The equation of state of the Hubbard model on the zigzag ladder

Spin-½ electrons move on an infinite one-dimensional lattice. The bonds are of two types:
  α (first neighbours): j–(j+1), with t = 1
  β (second neighbours): j–(j+2), with t = −1
Each site has four bonds.

  H = −Σ_bonds t T_ij + Σ_sites U d_i,

with T_ij = Σ_σ (c†_iσ c_jσ + h.c.), n_i = n_i↑ + n_i↓ and d_i = n_i↑ n_i↓. Here U = 5. Let e(n) be the ground-state energy per site at n electrons per site. What do bounds on it prove about the chemical potential, the charge gap at n = 1 and phase separation?

Bounds are rounded outwards (lower ones down, upper ones up), the lines' intercepts down and trial values Φ up; a tiny safety margin can shift even round values. Percentages come from the printed numbers.

Lower bounds come from Anderson's argument. In a symmetry-averaged state equivalent terms have equal means, so one cell of H − μ Σ n_i has the same mean as any cluster operator h with the same total coefficient for each type of term. That mean is at least the lowest level of h over all particle numbers. The coefficients are optimized on the sites 0 1 2 3, and then on 0 1 2 3 4 5 6 7, there with T_ij and S_i·S_j allowed on further pairs (S_i the spin at i), in 7 s a point. Upper bounds are from matrix-product states of bond dimension up to 56. The gap between the two is given relative to the energy that the upper bound gains over uncorrelated sites, filled at random so as to minimize just the on-site terms.

At n = 1, with sites numbered from 1 as listed, the coefficients on four sites, at μ = 2.5, round to
  h = −0.75(T_12 + T_34)/2 − 0.25 T_23 + (T_13 + T_24)/2 + 1.23(d_1 + d_4)/2 + 3.77(d_2 + d_3)/2 − 0.63(n_1 + n_4)/2 − 1.87(n_2 + n_3)/2.
With 0, 1, 2, … electrons the lowest levels are about 0.00, −1.39, −2.67, −3.40, −3.697, −3.48, −3.16, −1.73, 0.00. The proved minimum gives e ≥ −3.6966 + 2.5 ≥ −1.197.

The table's other lower bounds, including all those on 8 sites, come from separate certificates that are not shown. Unless stated otherwise, what follows uses the better lower bound in each row. Each certificate holds at every density, as a line of slope μ below e(n).
n | lower bound, 4 sites | lower bound, 8 sites | upper bound | uncorrelated sites | gap | the better bound's line
1/3 | −0.751 | −0.701 | −0.662 | 0 | 5.9% | −0.139 − 1.687n
1/2 | −1.088 | −0.942 | −0.860 | 0 | 9.5% | −0.49 − 0.905n
2/3 | −1.243 | −1.037 | −0.960 | 0 | 8.0% | −0.867 − 0.256n
3/4 | −1.294 | −1.048 | −0.964 | 0 | 8.7% | −1.102 + 0.072n
1 | −1.197 | −0.753 | −0.651 | 0 | 16% | −3.042 + 2.289n
4/3 | 0.049 | 0.306 | 0.381 | 1.667 | 5.8% | −5.097 + 4.052n
3/2 | 0.723 | 1.082 | 1.176 | 2.500 | 7.1% | −7.864 + 5.964n
5/3 | 2.073 | 2.183 | 2.238 | 3.333 | 5.0% | −9.739 + 7.153n
7/4 | 2.749 | 2.799 | 2.862 | 3.750 | 7.1% | −12.124 + 8.527n
Exactly, e(0) = 0 and e(2) = 5.

Since e is convex, its slopes on either side of n lie between those of any chords to a lower and a higher density. The best chords give:
  n = 1/3: μ ≥ (−0.701 − 0)/(1/3) ≥ −2.11 and μ ≤ (−0.860 + 0.701)/(1/6) ≤ −0.95
  n = 1/2: μ ≥ (−0.942 + 0.662)/(1/6) ≥ −1.68 and μ ≤ (−0.960 + 0.942)/(1/6) ≤ −0.10
  n = 2/3: μ ≥ (−1.037 + 0.860)/(1/6) ≥ −1.07 and μ ≤ (−0.964 + 1.037)/(1/12) ≤ 0.88
  n = 3/4: μ ≥ (−1.048 + 0.860)/0.25 ≥ −0.76 and μ ≤ (−0.651 + 1.048)/0.25 ≤ 1.59
  n = 1: μ ≥ (−0.753 + 0.964)/0.25 ≥ 0.84 and μ ≤ (0.381 + 0.753)/(1/3) ≤ 3.41
  n = 4/3: μ ≥ (0.306 + 0.651)/(1/3) ≥ 2.87 and μ ≤ (1.176 − 0.306)/(1/6) ≤ 5.22
  n = 3/2: μ ≥ (1.082 − 0.381)/(1/6) ≥ 4.20 and μ ≤ (2.238 − 1.082)/(1/6) ≤ 6.94
  n = 5/3: μ ≥ (2.183 − 1.176)/(1/6) ≥ 6.04 and μ ≤ (2.862 − 2.183)/(1/12) ≤ 8.15
  n = 7/4: μ ≥ (2.799 − 2.238)/(1/12) ≥ 6.73 and μ ≤ (5 − 2.799)/0.25 ≤ 8.81
The charge gap at n = 1, the jump of the slope, is at most 3.41 − 0.84 = 2.57. Chords cannot show that it is positive.

If two densities coexist, e is linear between them. That rules out these pairs, and any that enclose them:
  0 and 1/2: mixed with weights 1/3 and 2/3, they have energy at least −0.628, but e(1/3) ≤ −0.662;
  1/3 and 3/4: mixed with weights 3/5 and 2/5, they have energy at least −0.840, but e(1/2) ≤ −0.860;
  1/2 and 1: mixed with weights 1/2 and 1/2, they have energy at least −0.848, but e(3/4) ≤ −0.964;
  3/4 and 4/3: mixed with weights 4/7 and 3/7, they have energy at least −0.468, but e(1) ≤ −0.651;
  1 and 3/2: mixed with weights 1/3 and 2/3, they have energy at least 0.470, but e(4/3) ≤ 0.381;
  4/3 and 5/3: mixed with weights 1/2 and 1/2, they have energy at least 1.244, but e(3/2) ≤ 1.176;
  5/3 and 2: mixed with weights 3/4 and 1/4, they have energy at least 2.887, but e(7/4) ≤ 2.862.

At a given μ the density minimizes e − μn. A line a + sn and a trial value Φ of e − μn then require a + (s − μ)n ≤ Φ.
  At μ = 0.5 the state with n = 3/4 reaches −1.339, so n ≥ (−1.339 + 0.867)/(−0.256 − 0.5) ≥ 0.62 and n ≤ (−1.339 + 3.042)/(2.289 − 0.5) ≤ 0.96.
  At μ = 2.5 the state with n = 1 reaches −3.151, so n ≥ (−3.151 + 1.102)/(0.072 − 2.5) ≥ 0.84 and n ≤ (−3.151 + 5.097)/(4.052 − 2.5) ≤ 1.26.
  At μ = 4.5 the state with n = 4/3 reaches −5.619, so n ≥ (−5.619 + 3.042)/(2.289 − 4.5) ≥ 1.16 and n ≤ (−5.619 + 7.864)/(5.964 − 4.5) ≤ 1.54.
  At μ = 6.5 the state with n = 5/3 reaches −8.595, so n ≥ (−8.595 + 5.097)/(4.052 − 6.5) ≥ 1.42 and n ≤ (−8.595 + 12.124)/(8.527 − 6.5) ≤ 1.75.